A lower bound worked in full for CH₃GeH₂ with Ge–C at 2.8 Å, (3e, 3o)

The model geometry is Cs, with these bond lengths in Å: Ge–C 1.96; C–H1, C–H3 1.09; C–H2 1.10; Ge–H4, Ge–H5 1.55. Angles: H2–C–Ge 110°, H1–C–Ge 111°, H4–Ge–C 111°. Dihedrals: H2–C–Ge–H4 −61°, H1–C–Ge–H4 59°, H3–C–Ge–H4 179°. From there Ge–C is set to 2.8 Å, the pieces moving rigidly. H is the Coulomb Hamiltonian of 3 electrons in the 3 natural orbitals of a ²A′ CASSCF/def2-SVP solution, with 20 inner orbitals (14 a′, 6 a″) kept full.

Orbitals (Cs labels; main atomic weights):
1 (a′): σ(Ge–C); C 2p 42%, Ge 4p 35%
2 (a′): on Ge; Ge 4p 70%, Ge 4s 15%
3 (a′): σ*(Ge–C); Ge 4p 50%, C 2p 34%

With E_pq = Σ_σ a†_pσ a_qσ, and leaving out the constant energy of the nuclei and inner orbitals, H = Σ h_pq E_pq + ½ Σ (pq|rs)(E_pq E_rs − δ_qr E_ps). The integrals below, rounded to whole millihartrees (mEh), define this finite model, whose lower bounds say nothing about the continuum. Those not related to them by permutation symmetry are zero.
h₁₁ = −1009, h₂₂ = −830, h₃₃ = −772, h₁₂ = −3, h₁₃ = −10, h₂₃ = −42
(11|11) = 393, (22|22) = 363, (33|33) = 400, (11|22) = 273, (11|33) = 383, (22|33) = 279
(12|12) = 41, (13|13) = 111, (23|23) = 39
(11|12) = −32, (11|13) = −34, (11|23) = 47, (12|13) = 48, (12|22) = 39, (12|23) = −21, (12|33) = −37, (13|22) = 32, (13|23) = −44, (13|33) = −40, (22|23) = −23, (23|33) = 40

Enclose its lowest doublet energy E by a trial state and a certificate short enough to check.

Energy bounds are rounded outwards (lower ones down, upper ones up), and floors on eigenvalues and the certificate's constant are rounded down. Gaps come from the printed energies.

The determinant Φ with occupations |210⟩ has E₀ = 2h₁₁ + h₂₂ + (11|11) + 2(11|22) − (12|12) = −1950. These orthogonal functions have its spin:
E₃₁²Φ/2, with coupling to Φ (13|13) = 111, lies −2h₁₁ + 2h₃₃ − (11|11) + (33|33) − 2(11|22) + 2(22|33) + (12|12) − (23|23) = 495 above it
E₂₁E₃₁Φ, with coupling to Φ (12|13) = 48, lies −2h₁₁ + h₂₂ + h₃₃ − (11|11) + (22|22) − 2(11|22) + 2(22|33) + (12|12) − (23|23) = 400 above it
E₃₁E₃₂Φ, with coupling to Φ (13|23) = −44
E₂₁E₃₂Φ, with squared norm 2 and coupling to Φ −h₁₃ − (11|13) + 2(12|23) − (13|22) = −30
On Φ and these, H − E₀ has the lower triangle [0; 111, 495; 48, −25, 400; −44, 33, 21, 452; −30, 39, −42, 93, 480]. The coefficients 1, −0.22, −0.12, 0.1, 0.04 give E ≤ −1950 − 39.3692/1.076 ≤ −1986.58. Full CI, which is numerically exact, gives E ≤ −1987.239, so the correlation energy E₀ − E is 37.239 mEh.

On 3 electrons, H is a sum over pairs of K = (h + h′)/2 + v, where h and h′ act on the pair's two electrons and v is their repulsion. A doublet has on average 1.5 singlet and 1.5 triplet pairs. Each costs at least K's lowest eigenvalue for its spin (the D condition). The normalized pair 11 has 2×(−1009)/2 + 393 = −616.0, and 12 has (−1009 − 830)/2 + 273 ± 41. Here are K's blocks, as rounded lower triangles, each with a floor on its eigenvalues that was proved by exact elimination.
Singlet 11, 12, 13, 22, 23, 33: [−616.0; −47.4, −605.5; −55.2, 74.0, −396.5; 41.0, 53.0, −29.7, −467.0; 67.9, 6.0, −82.5, −62.2, −483.0; 111.0, −62.2, −63.6, 39.0, 26.9, −372.0] ≥ −710.7
Triplet 12, 13, 23: [−687.5; −22.0, −618.5; −48.0, 5.5, −561.0] ≥ −707.8
So E ≥ −1.5×710.7 − 1.5×707.8 ≥ −2127.8, a gap of 377% of the correlation energy.

Holes give the Q condition. The full shell has the Fock elements F₁₁ = −1009 + 393 + 2×273 − 41 + 2×383 − 111 = 544, F₂₂ = −830 + 363 + 2×273 − 41 + 2×279 − 39 = 557, F₃₃ = −772 + 400 + 2×383 − 111 + 2×279 − 39 = 802, F₁₂ = −26, F₁₃ = 1 and F₂₃ = 21, and the energy tr(h + F) = −708. Its 3 holes have −F for h and the same repulsion, and form 1.5 singlet and 1.5 triplet pairs.
Singlet 11, 12, 13, 22, 23, 33: [−151.0; −26.9, −236.5; −48.8, 84.5, −179.0; 41.0, 73.5, −29.7, −194.0; 67.9, 10.5, −68.0, −47.4, −361.5; 111.0, −62.2, −57.3, 39.0, 41.7, −402.0] ≥ −473.7
Triplet 12, 13, 23: [−318.5; −11.5, −401.0; −52.5, 20.0, −439.5] ≥ −462.8
So E ≥ −708 − 1.5×473.7 − 1.5×462.8 ≥ −2112.8, a gap of 337%.

Subtracting squares first does better. Let γ_pq = ⟨E_pq⟩ and Γ_pq,rs = Σ_στ ⟨a†_pσ a†_qτ a_sτ a_rσ⟩ = Γ_qp,sr = Γ_rs,pq in a real state, so that ⟨H⟩ = Σ h_pq γ_pq + ½ Σ (pr|qs) Γ_pq,rs. ‖B‖² is ⟨B†B⟩ summed over any spin components, P†_pq = a†_p↑a†_q↓ + a†_q↑a†_p↓ (one term if p = q), and σ_pq = a†_p σ a_q with Pauli's matrices.
s₁ = ‖P†₂₂ − 0.66P†₁₃ + 0.61P†₁₁ + 0.14P†₃₃‖² = 2.2629 − 0.8077γ₁₁ − γ₂₂ − 0.4552γ₃₃ + 0.99γ₁₃ + 0.18605Γ₁₁,₁₁ + 0.4356Γ₁₃,₁₃ + 0.4356Γ₁₃,₃₁ + 0.5Γ₂₂,₂₂ + 0.0098Γ₃₃,₃₃ − 0.8052Γ₁₁,₁₃ + 0.61Γ₁₁,₂₂ + 0.0854Γ₁₁,₃₃ − 1.32Γ₁₃,₂₂ − 0.1848Γ₁₃,₃₃ + 0.14Γ₂₂,₃₃
s₂ = ‖P†₁₃ + 0.53P†₁₂ − 0.08P†₂₃ − 0.06P†₃₃‖² = 2.5782 − 1.2809γ₁₁ − 0.2873γ₂₂ − 1.01γ₃₃ + 0.16γ₁₂ + 0.2048γ₁₃ − 1.0696γ₂₃ + 0.2809Γ₁₂,₁₂ + 0.2809Γ₁₂,₂₁ + Γ₁₃,₁₃ + Γ₁₃,₃₁ + 0.0064Γ₂₃,₂₃ + 0.0064Γ₂₃,₃₂ + 0.0018Γ₃₃,₃₃ + 1.06Γ₁₂,₁₃ − 0.0848Γ₁₂,₂₃ + 1.06Γ₁₂,₃₁ − 0.0848Γ₁₂,₃₂ − 0.0636Γ₁₂,₃₃ − 0.16Γ₁₃,₂₃ − 0.16Γ₁₃,₃₂ − 0.12Γ₁₃,₃₃ + 0.0096Γ₂₃,₃₃
s₃ = ‖P†₁₁ − 0.36P†₁₂ + 0.27P†₃₃ + 0.17P†₂₃‖² = 1.3899 − 1.1296γ₁₁ − 0.1585γ₂₂ − 0.1018γ₃₃ + 0.72γ₁₂ + 0.1224γ₁₃ − 0.0918γ₂₃ + 0.5Γ₁₁,₁₁ + 0.1296Γ₁₂,₁₂ + 0.1296Γ₁₂,₂₁ + 0.0289Γ₂₃,₂₃ + 0.0289Γ₂₃,₃₂ + 0.03645Γ₃₃,₃₃ − 0.72Γ₁₁,₁₂ + 0.34Γ₁₁,₂₃ + 0.27Γ₁₁,₃₃ − 0.1224Γ₁₂,₂₃ − 0.1224Γ₁₂,₃₂ − 0.1944Γ₁₂,₃₃ + 0.0918Γ₂₃,₃₃
s₄ = ‖P†₁₁ − 0.68P†₁₃ + 0.23P†₃₃ + 0.15P†₂₃‖² = 2.0227 − 1.4624γ₁₁ − 0.0225γ₂₂ − 0.5378γ₃₃ + 0.204γ₁₂ + 1.6728γ₁₃ − 0.069γ₂₃ + 0.5Γ₁₁,₁₁ + 0.4624Γ₁₃,₁₃ + 0.4624Γ₁₃,₃₁ + 0.0225Γ₂₃,₂₃ + 0.0225Γ₂₃,₃₂ + 0.02645Γ₃₃,₃₃ − 1.36Γ₁₁,₁₃ + 0.3Γ₁₁,₂₃ + 0.23Γ₁₁,₃₃ − 0.204Γ₁₃,₂₃ − 0.204Γ₁₃,₃₂ − 0.3128Γ₁₃,₃₃ + 0.069Γ₂₃,₃₃
s₅ = ‖P†₂₂ + 0.32P†₁₂ + 0.17P†₁₁‖² = 1.2337 − 0.1313γ₁₁ − 1.1024γ₂₂ − 0.7488γ₁₂ + 0.01445Γ₁₁,₁₁ + 0.1024Γ₁₂,₁₂ + 0.1024Γ₁₂,₂₁ + 0.5Γ₂₂,₂₂ + 0.1088Γ₁₁,₁₂ + 0.17Γ₁₁,₂₂ + 0.64Γ₁₂,₂₂
s₆ = ‖σ₃₃ + 0.95σ₁₁ + 0.39σ₂₃‖² = 2.7075γ₁₁ + 3.4563γ₃₃ − 2.7075Γ₁₁,₁₁ − 1.9Γ₁₃,₁₃ − 3.8Γ₁₃,₃₁ − 0.3042Γ₂₃,₂₃ − 0.1521Γ₂₃,₃₂ − 3Γ₃₃,₃₃ − 0.741Γ₁₂,₁₃ − 1.482Γ₁₂,₃₁ − 2.34Γ₂₃,₃₃

In ⟨H⟩ − 38s₁ − 77s₂ − 125.5s₃ − 73.3s₄ − 71.8s₅ − 6.9s₆, these coefficients change:
constant: −2.2629×38 − 2.5782×77 − 1.3899×125.5 − 2.0227×73.3 − 1.2337×71.8 ≥ −695.79
γ₁₁: −1009 + 0.8077×38 + 1.2809×77 + 1.1296×125.5 + 1.4624×73.3 + 0.1313×71.8 − 2.7075×6.9 ≈ −639.97
γ₂₂: −830 + 38 + 0.2873×77 + 0.1585×125.5 + 0.0225×73.3 + 1.1024×71.8 ≈ −669.18
γ₃₃: −772 + 0.4552×38 + 1.01×77 + 0.1018×125.5 + 0.5378×73.3 − 3.4563×6.9 ≈ −648.58
γ₁₂: −6 − 0.16×77 − 0.72×125.5 − 0.204×73.3 + 0.7488×71.8 ≈ −69.87
γ₁₃: −20 − 0.99×38 − 0.2048×77 − 0.1224×125.5 − 1.6728×73.3 ≈ −211.37
γ₂₃: −84 + 1.0696×77 + 0.0918×125.5 + 0.069×73.3 ≈ 14.94
Γ₁₁,₁₁: 196.5 − 0.18605×38 − 0.5×125.5 − 0.5×73.3 − 0.01445×71.8 + 2.7075×6.9 ≈ 107.67
Γ₁₂,₁₂: 273 − 0.2809×77 − 0.1296×125.5 − 0.1024×71.8 ≈ 227.75
Γ₁₂,₂₁: 41 − 0.2809×77 − 0.1296×125.5 − 0.1024×71.8 ≈ −4.25
Γ₁₃,₁₃: 383 − 0.4356×38 − 77 − 0.4624×73.3 + 1.9×6.9 ≈ 268.66
Γ₁₃,₃₁: 111 − 0.4356×38 − 77 − 0.4624×73.3 + 3.8×6.9 ≈ 9.77
Γ₂₂,₂₂: 181.5 − 0.5×38 − 0.5×71.8 = 126.6
Γ₂₃,₂₃: 279 − 0.0064×77 − 0.0289×125.5 − 0.0225×73.3 + 0.3042×6.9 ≈ 275.33
Γ₂₃,₃₂: 39 − 0.0064×77 − 0.0289×125.5 − 0.0225×73.3 + 0.1521×6.9 ≈ 34.28
Γ₃₃,₃₃: 200 − 0.0098×38 − 0.0018×77 − 0.03645×125.5 − 0.02645×73.3 + 3×6.9 ≈ 213.68
Γ₁₁,₁₂: −64 + 0.72×125.5 − 0.1088×71.8 ≈ 18.55
Γ₁₁,₁₃: −68 + 0.8052×38 + 1.36×73.3 ≈ 62.29
Γ₁₁,₂₂: 41 − 0.61×38 − 0.17×71.8 ≈ 5.61
Γ₁₁,₂₃: 96 − 0.34×125.5 − 0.3×73.3 = 31.34
Γ₁₁,₃₃: 111 − 0.0854×38 − 0.27×125.5 − 0.23×73.3 ≈ 57.01
Γ₁₂,₁₃: 94 − 1.06×77 + 0.741×6.9 ≈ 17.49
Γ₁₂,₂₂: 78 − 0.64×71.8 ≈ 32.05
Γ₁₂,₂₃: −42 + 0.0848×77 + 0.1224×125.5 ≈ −20.11
Γ₁₂,₃₁: 96 − 1.06×77 + 1.482×6.9 ≈ 24.61
Γ₁₂,₃₂: 64 + 0.0848×77 + 0.1224×125.5 ≈ 85.89
Γ₁₂,₃₃: −88 + 0.0636×77 + 0.1944×125.5 ≈ −58.71
Γ₁₃,₂₂: −42 + 1.32×38 = 8.16
Γ₁₃,₂₃: −74 + 0.16×77 + 0.204×73.3 ≈ −46.73
Γ₁₃,₃₂: −88 + 0.16×77 + 0.204×73.3 ≈ −60.73
Γ₁₃,₃₃: −80 + 0.1848×38 + 0.12×77 + 0.3128×73.3 ≈ −40.81
Γ₂₂,₃₃: 39 − 0.14×38 = 33.68
Γ₂₃,₃₃: 80 − 0.0096×77 − 0.0918×125.5 − 0.069×73.3 + 2.34×6.9 ≈ 78.83
Sharing each, unrounded, among its equal moments gives new integrals, and a new K.
Singlet 11, 12, 13, 22, 23, 33: [−424.63; −11.59, −431.07; −30.69, 24.78, −365.84; 5.61, −2.04, 5.77, −415.98; 22.16, −19.95, −71.19, −27.25, −349.27; 57.01, −41.51, −103.59, 33.68, 61.02, −221.23] ≥ −440.06
Triplet 12, 13, 23: [−422.58; 0.18, −385.39; −0.16, −10.47, −417.83] ≥ −422.59
So E ≥ −695.79 − 1.5×440.06 − 1.5×422.59 ≥ −1989.77, a gap of 6.8%, and with the short trial state −1989.77 ≤ E ≤ −1986.58.

What each square buys, with the weights optimized afresh each time:
square | E ≥ with those up to it | E ≥ with all but it
s₁ | −2089.2 | −2003.8
s₂ | −2059.4 | −2042.5
s₃ | −2025.6 | −2018.7
s₄ | −2008.3 | −2018.8
s₅ | −2002.7 | −2007.6
s₆ | −1989.7 | −2002.7

A semidefinite program over all squares of aa, a†a† and a†a (DQG) certifies −1987.244 (a gap of 0.013%, in 0.01 s). Adding T1 and T2′, the sums of two squares of cubic operators whose three-electron terms cancel, gives −1987.240 (exact but for rounding).